Is there a bond in the 7iφg state of an electron and the charges 0.5 and 0.5?

An electron in ℝ³ has H = −½Δ − 0.5/r_A − 0.5/r_B in atomic units, with A and B fixed R apart. In ξ = (r_A+r_B)/R and η = (r_B−r_A)/R, the level that becomes 7i in the united atom, 7iφg, has axial angular momentum m = 3, no node in ξ and 3 nodes in η. With its energy E(R), does W = E + 0.25/R have a well, or dip under its limit at infinite R?

Bounds are rounded outwards (lower ones down, upper ones up), with the well's depth rounded down and distances after "good to" up. The percentage comes from the printed numbers.

At large R, 7iφg becomes the antisymmetric pair of n = 5 parabolic states with n₁ = 0, n₂ = 1, at −1/200. There W ≈ −0.005000 − 1/(4R) − 15/(2R²) + 450/R³ (uncertified), which attracts at long range through the charges 0.5 and −0.5 of the fragments.

With E = −2p²/R², 2r_Ar_B(H−E) is the sum of X = −∂(ξ²−1)∂ + 9/(ξ²−1) + p²(ξ²−1) − Rξ on ξ > 1 and Y = −∂(1−η²)∂ + 9/(1−η²) + p²(1−η²) on |η| < 1. X's lowest eigenvalue α and Y's fourth β grow with p and cancel at the level, so 7iφg lies above a trial energy exactly when α + β > 0 there. On Laguerre and Legendre series, X and Y are diagonal plus a sum of squares. Dropping the squares beyond a cut gives exact floors under α and β, and zeroing the coefficients beyond it gives ceilings.
An uncertified scan of the curve suggests three distances, and their energies the trial value W = −0.0072, where p² = 0.125R + 0.0036R²:
R = 80, p² ≈ 33.040: α ≥ −61.4 and β ≥ 62.1, so α + β ≥ 0.7.
R = 100, p² ≈ 48.500: α ≤ −72.2 and β ≤ 71.8, so α + β ≤ −0.4.
R = 120, p² ≈ 66.840: α ≥ −82.9 and β ≥ 83.1, so α + β ≥ 0.2.
So W is under −0.0072 at 100 but above it at 80 and 120, and has a minimum between. Shorter cuts at N Laguerre and L Legendre terms of the right parity show how many that takes:
N | L | W(80) ≥ | W(100) ≤ | W(120) ≥ | well? | time
2 | 3 | −0.007635 | −0.007201 | −0.008522 | undecided | 4 ms
3 | 4 | −0.007086 | −0.007259 | −0.007234 | yes | 4 ms
3 | 5 | −0.007085 | −0.007259 | −0.007178 | yes | 4 ms
4 | 5 | −0.007076 | −0.007260 | −0.007175 | yes | 4 ms

Closer triples narrow it. W(100) is at least 2.5×10⁻⁶ under W(98) and 7.8×10⁻⁸ under W(102). W(101) is at least 3.7×10⁻⁹ under W(100.8) and 2.1×10⁻⁸ under W(101.2). So a minimum lies within 0.2 of 101, where W ≤ −0.00726.

Here are more enclosures along 7iφg. The kinetic energy T, and W's slope, which the virial theorem gives as −(W+T)/R from unrounded values, are uncertified.
R | E | W + 1/200 | T | slope
61 | [−0.01046, −0.01045] | [−0.00137, −0.00135] | 0.00999 | −6.0×10⁻⁵
81 | [−0.01019, −0.01018] | [−0.00211, −0.00209] | 0.00864 | −1.9×10⁻⁵
100 | [−0.00977, −0.00976] | [−0.00227, −0.00226] | 0.00732 | −6×10⁻⁷
130 | [−0.00901, −0.00900] | [−0.00209, −0.00207] | 0.00581 | 9.8×10⁻⁶
160 | [−0.00834, −0.00833] | [−0.00178, −0.00176] | 0.00511 | 1.0×10⁻⁵
250 | [−0.00711, −0.00710] | [−0.00111, −0.00110] | 0.00490 | 4.8×10⁻⁶
400 | [−0.00630, −0.00629] | [−0.00068, −0.00066] | 0.00496 | 1.8×10⁻⁶

To cover the gaps between these points, note that the product RE falls as R grows, with slope −T. So a floor under E at R keeps W ≥ −0.009 inwards as far as (RE + 0.25)/(−0.009):
E(400) ≥ −0.0063 gives RW ≥ −2.27, good to 253.
E(253) ≥ −0.00708 gives RW ≥ −1.54124, good to 172.
E(172) ≥ −0.00811 gives RW ≥ −1.14492, good to 128.
E(128) ≥ −0.00906 gives RW ≥ −0.90968, good to 102.
E(102) ≥ −0.00972 gives RW ≥ −0.74144, good to 83.
E(83) ≥ −0.0102 gives RW ≥ −0.5966, good to 67.
E(67) ≥ −0.0105 gives RW ≥ −0.4535, good to 51.
E(51) ≥ −0.0105 gives RW ≥ −0.2855, good to 32.
E(32) ≥ −0.0105 gives RW ≥ −0.086, good to 10.
E(10) ≥ −0.0103 gives RW ≥ 0.147, good to 0.
That is 10 steps. W ≥ −0.0076 takes 23 steps (90 ms). W ≥ −0.00732 takes 55 steps (0.2 s).

So the least W for R ≤ 400 is in [−0.00732, −0.00726], a gap of 2.7% of the depth 0.00226 that comes next. 7iφg is bound by at least 0.00226 hartree (0.061 eV) against −1/200. Multiplying both charges by t, at R/t, multiplies E by t² and the repulsion by t³, so it stays bound for t < 1 + 0.00226×101/0.25, which is at least 1.91.